A one-dimensional complex A₄B with contact forces

The real line holds four bosons A of mass 1 and charge −1 and one particle B of mass 2 and charge 4. H = Σpᵢ²/2mᵢ + Σgᵢⱼδ(xᵢ − xⱼ) over ten pairs (ħ = 1), with the charges' products g(AA) = 1 and g(AB) = −4. Is A₄B stable, and where is the bottom E of its spectrum?

Decimal bounds, including those on the margin of stability, are rounded outwards (lower ones down, upper ones up). Percentages come from the printed bounds.

A pair of reduced mass μ has the cusp exp(−κ|x|), with κ = −μg: κ(AA) = −1 × 1/2 = −1/2 and κ(AB) = 4 × 2/3 = 8/3. So AB is bound at −½ × 8/3 × 4 = −16/3.

Hall–Post: the internal kinetic energy is the sum of the pairs' relative ones with weights (mᵢ + mⱼ)/6, and each weight divides that pair's energy. Dropping the AA repulsion leaves E ≥ −4 × (16/3)/(1/2) = −128/3 ≥ −42.6667.

Barta: E is at least the least Hψ/ψ of any positive ψ. The product ψ of the ten cusps cancels every δ, and decays in each gap at the rate a = Σκ of the pairs spanning it. With vᵢ = −∂ᵢ ln ψ/mᵢ, the three orderings up to reflection have
ordering | a | v | Hψ/ψ = −Σ½mv² | probability
AAAAB | 7/6, 10/3, 13/2, 32/3 | −7/6, −13/6, −19/6, −25/6, 16/3 | −49/72 − 169/72 − 361/72 − 625/72 − 256/9 = −271/6 | 35/667
AAABA | 7/6, 10/3, 13/2, 7/6 | −7/6, −13/6, −19/6, 8/3, 7/6 | −49/72 − 169/72 − 361/72 − 64/9 − 49/72 = −95/6 | 320/667
AABAA | 7/6, 10/3, 10/3, 7/6 | −7/6, −13/6, 0, 13/6, 7/6 | −49/72 − 169/72 − 169/72 − 49/72 = −109/18 | 312/667
The least value, in AAAAB, proves E ≥ −271/6 ≥ −45.1667. The probabilities go as 1/Πa, halved for AABAA with no separate mirror image, and averaging gives E ≤ −2227/174 ≤ −12.7988.

The v need not be a gradient. Squaring ∂ᵢ + mᵢvᵢ proves E ≥ −max Σ½mv² whenever the separation speeds of two neighbours, before and after their exchange, add up to at least −2g: −2 for AA and 8 for AB. The optimum rounds to this, with v reversed and negated in mirror images.
ordering | v | Σ½mv²
AAAAB | −0.02, −1.02, −2.02, −3.02, 3.04 | 16.3624
AAABA | −1.17, −2.17, −3.17, 1.52, 3.46 | 16.35955
AABAA | −2.31, −3.31, 0, 3.31, 2.31 | 16.2922
In AAABA, for instance, AA has 2 × (−1) = −2, AB has 4.69 + 3.31 = 8 with AABAA and BA has 1.94 + 6.06 = 8 with AAAAB. Hence E ≥ −16.3624.

For an upper bound, let the rate in a gap depend freely on the two groups that it separates: a = 2 for A–A₃B, 8.6 for B–A₄, 4.3 for A₂–A₂B and 6.6 for AB–A₃.
ordering | probability | v | Σ½mv² | contacts Σga
AAAAB | 0.1163 | −2, −2.3, −2.3, −2, 4.3 | 27.78 | 2 + 4.3 + 6.6 − 34.4 = −21.5
AAABA | 0.5000 | −2, −2.3, −2.3, 2.3, 2 | 14.58 | 2 + 4.3 − 26.4 − 8 = −28.1
AABAA | 0.3837 | −2, −2.3, 0, 2.3, 2 | 9.290 | 2 − 17.2 − 17.2 + 2 = −30.4
The unrounded entries give E ≤ −14.1301, and sums of 3, 8 and 24 such functions, with identical particles told apart and then symmetrized, give −14.6438, −14.7287 and −14.7850 (12 s).

Against E ≤ −14.7850, relative gaps are 189% for Hall–Post, 205% for Barta and 11% for the unrounded v, whose bound is −16.3422 (10 ms). Dropping the AA repulsion lowers that to −22.865. Uncertified, the optimum's multipliers (and the trial state) give probability 0.466 (0.497) to AAABA, 0.269 (0.341) to AABAA and 0.265 (0.162) to AAAAB, while ⟨δ⟩ is 0.74 (0.98) for AA and 2.32 (2.23) for AB.

The same bound on the fragments gives thresholds of at least −13.4274 for A + A₃B, at least −9.7979 for A₂ + A₂B, −16/3 for AB + A₃ and 0 for B + A₄. So A₄B is stable, by at least 1.3576, or about 9.2% of |E|.